A ladder of bounds on the lowest ¹Σ⁺, ³Σ⁺ and ³Π levels of Li₂H₂⁶⁺ (line, R = 0.8 bohr)

Two electrons move in the continuum around fixed nuclei: Li(1), Li(2), H(1) and H(2) lie on a line in that order, with spacing R, where R = 0.8. In atomic units Ĥ = h₁ + h₂ + 1/r₁₂, with h = −∇²/2 − 3/r_Li(1) − 3/r_Li(2) − 1/r_H(1) − 1/r_H(2). Energies omit the nuclear repulsion, 1/0.8 + 3/0.8 + 9/0.8 + 2·3/1.6 + 3/2.4 = 21.25. The point group is C∞v, of whose rotations about the z axis only multiples of 45° are used to sort the states. In each of the sectors ¹Σ⁺ (totally symmetric), ³Σ⁺ and ³Π (transforming like x), the levels are E₀ ≤ E₁ ≤ …, with each multiplet counted once. Enclose E₀.

Bounds are rounded outwards (lower ones and ρ down, upper ones up). Percentage gaps come from the printed numbers.

The simplest bound unites the centres. With the hydrogen-like g_A = −∇²/2 − 8/r_A, h = (3/8)g_Li(1) + (3/8)g_Li(2) + (1/8)g_H(1) + (1/8)g_H(2), so dropping the repulsion and filling each g's shells gives at least −64 for singlets (1s²) and −40 for triplets (1s 2s). The states of h below −2.5 are counted by the eigenvalues above 1 of its Birman–Schwinger kernel. Expanding that in 1540 Sturmians, with a bound on the rest, shows that eigenvalue number 15 is at most 0.964, so there are only 14: 6×σ + 3×π + δ. Gaussian orbitals |i⟩ approximate those, and 5×σ + 3×π + δ more allow for correlation. Bounds on their residuals prove h ≥ Σ eᵢ|i⟩⟨i| − 2.5(1 − P), where P projects on all 27. These are the main ones used below, with their radius about the centre of charge, their mean inverse distance from each kind of centre (which shows where they sit) and their e:

orbital | √⟨r²⟩ | ⟨1/r_Li(1)⟩ | ⟨1/r_Li(2)⟩ | ⟨1/r_H(1)⟩ | ⟨1/r_H(2)⟩ | e
1σ | 0.632 | 2.01 | 2.62 | 1.00 | 0.55 | −10.584
2σ | 0.862 | 2.38 | 1.87 | 1.07 | 0.56 | −7.766
3σ | 1.29 | 0.77 | 1.22 | 1.59 | 1.22 | −5.081
1π | 1.10 | 1.03 | 1.17 | 0.81 | 0.53 | −4.954
4σ | 1.6 | 0.93 | 0.81 | 0.70 | 0.60 | −3.831
2π | 1.6 | 0.77 | 0.76 | 0.79 | 0.62 | −3.320
5σ | 1.9 | 0.82 | 0.79 | 0.72 | 0.55 | −3.239
3π | 2.3 | 0.57 | 0.65 | 0.51 | 0.42 | −2.613

¹Σ⁺ has 11·12/2 (σ⊗σ) + 6·7/2 (π⊗π) + 2·3/2 (δ⊗δ) = 90 configurations. ³Σ⁺ has 11·10/2 (σ⊗σ) + 6·5/2 (π⊗π) + 2·1/2 (δ⊗δ) = 71 configurations. ³Π has 11·6 (σ⊗π) + 6·2 (π⊗δ) = 78 configurations. Without repulsion a configuration has its bare energy, the sum of its e. A state with an electron outside P is only known to lie above −10.584 − 2.5 = −13.084, a ceiling on every bound from these orbitals. Bazley's projection restores part of the repulsion: by Cauchy–Schwarz, 1/r₁₂ is at least the operator that is (Q r₁₂ Q)⁻¹ on a set Q of configurations and 0 elsewhere, so that replacement lowers every level.

Alone in Q, a configuration is lifted by 1/⟨r₁₂⟩, which is less than its true ⟨1/r₁₂⟩, while the others stay at their bare energies. The lowest few are:

sector | configuration | bare | ⟨r₁₂⟩ | bare + 1/⟨r₁₂⟩ | ⟨1/r₁₂⟩
¹Σ⁺ | (1σ)² | −10.584 − 10.584 = −21.168 | 0.7293 | −19.80 | 1.82
¹Σ⁺ | 1σ 2σ | −10.584 − 7.766 = −18.350 | 0.6956 | −16.91 | 1.97
¹Σ⁺ | 1σ 3σ | −10.584 − 5.081 = −15.665 | 1.428 | −14.96 | 1.01
¹Σ⁺ | (2σ)² | −7.766 − 7.766 = −15.532 | 0.9763 | −14.51 | 1.50
³Σ⁺ | 1σ 2σ | −10.584 − 7.766 = −18.350 | 1.062 | −17.41 | 1.08
³Σ⁺ | 1σ 3σ | −10.584 − 5.081 = −15.665 | 1.464 | −14.98 | 0.807
³Σ⁺ | 1σ 4σ | −10.584 − 3.831 = −14.415 | 1.542 | −13.77 | 0.753
³Σ⁺ | 1σ 5σ | −10.584 − 3.239 = −13.823 | 1.747 | −13.25 | 0.708
³Π | 1σ 1π | −10.584 − 4.954 = −15.538 | 1.191 | −14.70 | 0.984
³Π | 1σ 2π | −10.584 − 3.320 = −13.904 | 1.609 | −13.28 | 0.735
³Π | 1σ 3π | −10.584 − 2.613 = −13.197 | 2.170 | −12.74 | 0.575
³Π | 2σ 1π | −7.766 − 4.954 = −12.720 | 1.252 | −11.92 | 0.939

With Q made of all configurations of the lowest orbitals (23 s in all), each sector's first two levels are bounded as follows:

orbitals | size of Q in ¹Σ⁺ | E₀ ≥ | E₁ ≥ | size of Q in ³Σ⁺ | E₀ ≥ | E₁ ≥ | size of Q in ³Π | E₀ ≥ | E₁ ≥
1 | 1 | −19.797 | −18.350 | 0 | −18.350 | −15.665 | 0 | −15.538 | −13.904
2 | 3 | −19.743 | −16.908 | 1 | −17.409 | −15.665 | 0 | −15.538 | −13.904
3 | 6 | −19.709 | −16.886 | 3 | −17.383 | −14.965 | 0 | −15.538 | −13.904
5 | 7 | −19.699 | −16.886 | 3 | −17.383 | −14.965 | 3 | −14.693 | −13.904
8 | 13 | −19.682 | −16.865 | 7 | −17.378 | −14.962 | 8 | −14.678 | −13.276
14 | 28 | −19.664 | −16.828 | 18 | −17.359 | −14.932 | 21 | −14.653 | −13.273
20 | 52 | −19.637 | −16.780 | 38 | −17.353 | −14.927 | 45 | −14.641 | −13.227
27 | 90 | −19.559 | −16.672 | 71 | −17.309 | −14.896 | 78 | −14.604 | −13.222

For a normalized ψ of K symmetrized correlated Gaussians, λ = ⟨Ĥ⟩ is an upper bound and r = (Ĥ − λ)ψ is the residual. If λ < ρ ≤ E₁, then (Ĥ − E₀)(Ĥ − ρ) ≥ 0, which gives Temple's E₀ ≥ λ − ‖r‖²/(ρ − λ). Even with half its kinetic energy, h is certified to stay above −15.8. So with T the electrons' kinetic energy and any s > 0, Ĥ + c ≥ (T + s)/2 for c = 31.6 + s/2. Dividing the product by Ĥ + c discounts the residual's short wavelengths, and gives the weighted bound E₀ ≥ λ − μ(ρ + c)/(ρ − λ) for a certified μ ≥ 2⟨r|(T + s)⁻¹|r⟩. Both norms are rounded up far enough to cover the rounding of λ.

¹Σ⁺ has ρ = −16.672, s = 5 and c = 34.1:

K | λ | ‖r‖² | μ | Temple's bound | weighted bound | seconds
4 | −19.192 | 43.9 | 0.491 | −36.7 | −22.588 | 0.2
8 | −19.366 | 24.5 | 0.172 | −28.47 | −20.479 | 0.4
16 | −19.439 | 19.7 | 0.0441 | −26.56 | −19.717 | 0.9
32 | −19.4558 | 9.21 | 0.00868 | −22.77 | −19.5102 | 1.9
64 | −19.45872 | 3.89 | 0.00108 | −20.86 | −19.46548 | 4.6
128 | −19.459097 | 1.63 | 9.24×10⁻⁵ | −20.044 | −19.459675 | 14
256 | −19.4591264 | 0.610 | 9.06×10⁻⁶ | −19.678 | −19.4591831 | 51

In the last row ρ − λ = 2.7871264, so the weighted bound subtracts 9.06×10⁻⁶·17.428/2.7871264 ≤ 0.0000567.

³Σ⁺ has ρ = −14.896, s = 5 and c = 34.1:

K | λ | ‖r‖² | μ | Temple's bound | weighted bound | seconds
4 | −17.000 | 50.4 | 0.535 | −41.0 | −21.884 | 0.2
8 | −17.186 | 35.3 | 0.203 | −32.7 | −18.889 | 0.4
16 | −17.265 | 20.6 | 0.0477 | −25.97 | −17.652 | 0.9
32 | −17.2840 | 10.6 | 0.00975 | −21.73 | −17.3625 | 2.1
64 | −17.2874 | 4.13 | 0.00128 | −19.02 | −17.2977 | 5.2
128 | −17.28787 | 1.96 | 0.000130 | −18.108 | −17.28892 | 16
256 | −17.2879223 | 0.647 | 1.15×10⁻⁵ | −17.559 | −17.2880147 | 56

In the last row ρ − λ = 2.3919223, so the weighted bound subtracts 1.15×10⁻⁵·19.204/2.3919223 ≤ 0.0000924.

³Π has ρ = −13.222, s = 10 and c = 36.6 (its Gaussians also reach ³Φ, which Bazley's bound puts above −13.084):

K | λ | ‖r‖² | μ | Temple's bound | weighted bound | seconds
4 | −14.390 | 24.3 | 0.273 | −35.2 | −19.855 | 0.3
8 | −14.527 | 17.4 | 0.0905 | −27.9 | −16.149 | 0.7
16 | −14.573 | 10.4 | 0.0248 | −22.28 | −15.003 | 1.6
32 | −14.5842 | 5.54 | 0.00563 | −18.66 | −14.6809 | 3.1
64 | −14.5865 | 2.48 | 0.000944 | −16.41 | −14.6027 | 7.8
128 | −14.58688 | 0.985 | 0.000197 | −15.309 | −14.59026 | 23
256 | −14.586939 | 0.474 | 5.43×10⁻⁵ | −14.935 | −14.587870 | 79

In the last row ρ − λ = 1.364939, so the weighted bound subtracts 5.43×10⁻⁵·23.378/1.364939 ≤ 0.000931.

Here are the lower bounds together. In brackets is each one's gap to the best upper bound, relative to the ionization energy (the ion's ground energy, from a separate trial function, less this level's upper bound: −10.581 + 19.459 = 8.878 for ¹Σ⁺, −10.581 + 17.287 = 6.706 for ³Σ⁺, −10.581 + 14.586 = 4.005 for ³Π).

method | ¹Σ⁺ | ³Σ⁺ | ³Π
united centres | −64 (502%) | −40 (339%) | −40 (635%)
bare | −21.168 (19%) | −18.350 (16%) | −15.538 (24%)
Bazley, one configuration | −19.797 (3.8%) | −17.409 (1.8%) | −14.699 (2.8%)
Bazley, 27 orbitals | −19.559 (1.1%) | −17.309 (0.31%) | −14.604 (0.43%)
Temple | −19.678 (2.5%) | −17.559 (4.0%) | −14.935 (8.7%)
weighted | −19.4591831 (0.00064%) | −17.2880147 (0.0014%) | −14.587870 (0.023%)
E₀ ∈ | [−19.4591831, −19.4591264] | [−17.2880147, −17.2879223] | [−14.587870, −14.586939]

³Σ⁺ − ¹Σ⁺ is in [2.1711117, 2.1712608], and the first row whose bound on ³Σ⁺ proves that order is "bare". ³Π − ¹Σ⁺ is in [4.8712564, 4.8722441], and the first row whose bound on ³Π proves that order is "bare". Adding 21.25 for the centres puts ¹Σ⁺ above 1.790, at least 10.790 above separated ground-state Li²⁺ + Li²⁺ + H⁺ + H⁺ (−9/2 − 9/2 = −9). Adding 21.25 for the centres puts ³Σ⁺ above 3.961, at least 12.961 above separated ground-state Li²⁺ + Li²⁺ + H⁺ + H⁺. The lowest triplet is ³Σ⁺, as the same methods give ³Π ≥ −14.587870 and at least −13.084 in every other sector. The last trial functions have these means, which are not bounds (Σ runs over the electrons, and equivalent centres are averaged):

state | kinetic energy | r₁₂ | 1/r₁₂ | Σ1/r_Li(1) | Σ1/r_Li(2) | Σ1/r_H(1) | Σ1/r_H(2)
¹Σ⁺ | 8.966 | 0.811 | 1.596 | 4.041 | 4.942 | 1.982 | 1.090
³Σ⁺ | 10.903 | 1.11 | 1.032 | 4.301 | 4.363 | 2.103 | 1.128
³Π | 7.284 | 1.28 | 0.911 | 2.983 | 3.659 | 1.783 | 1.072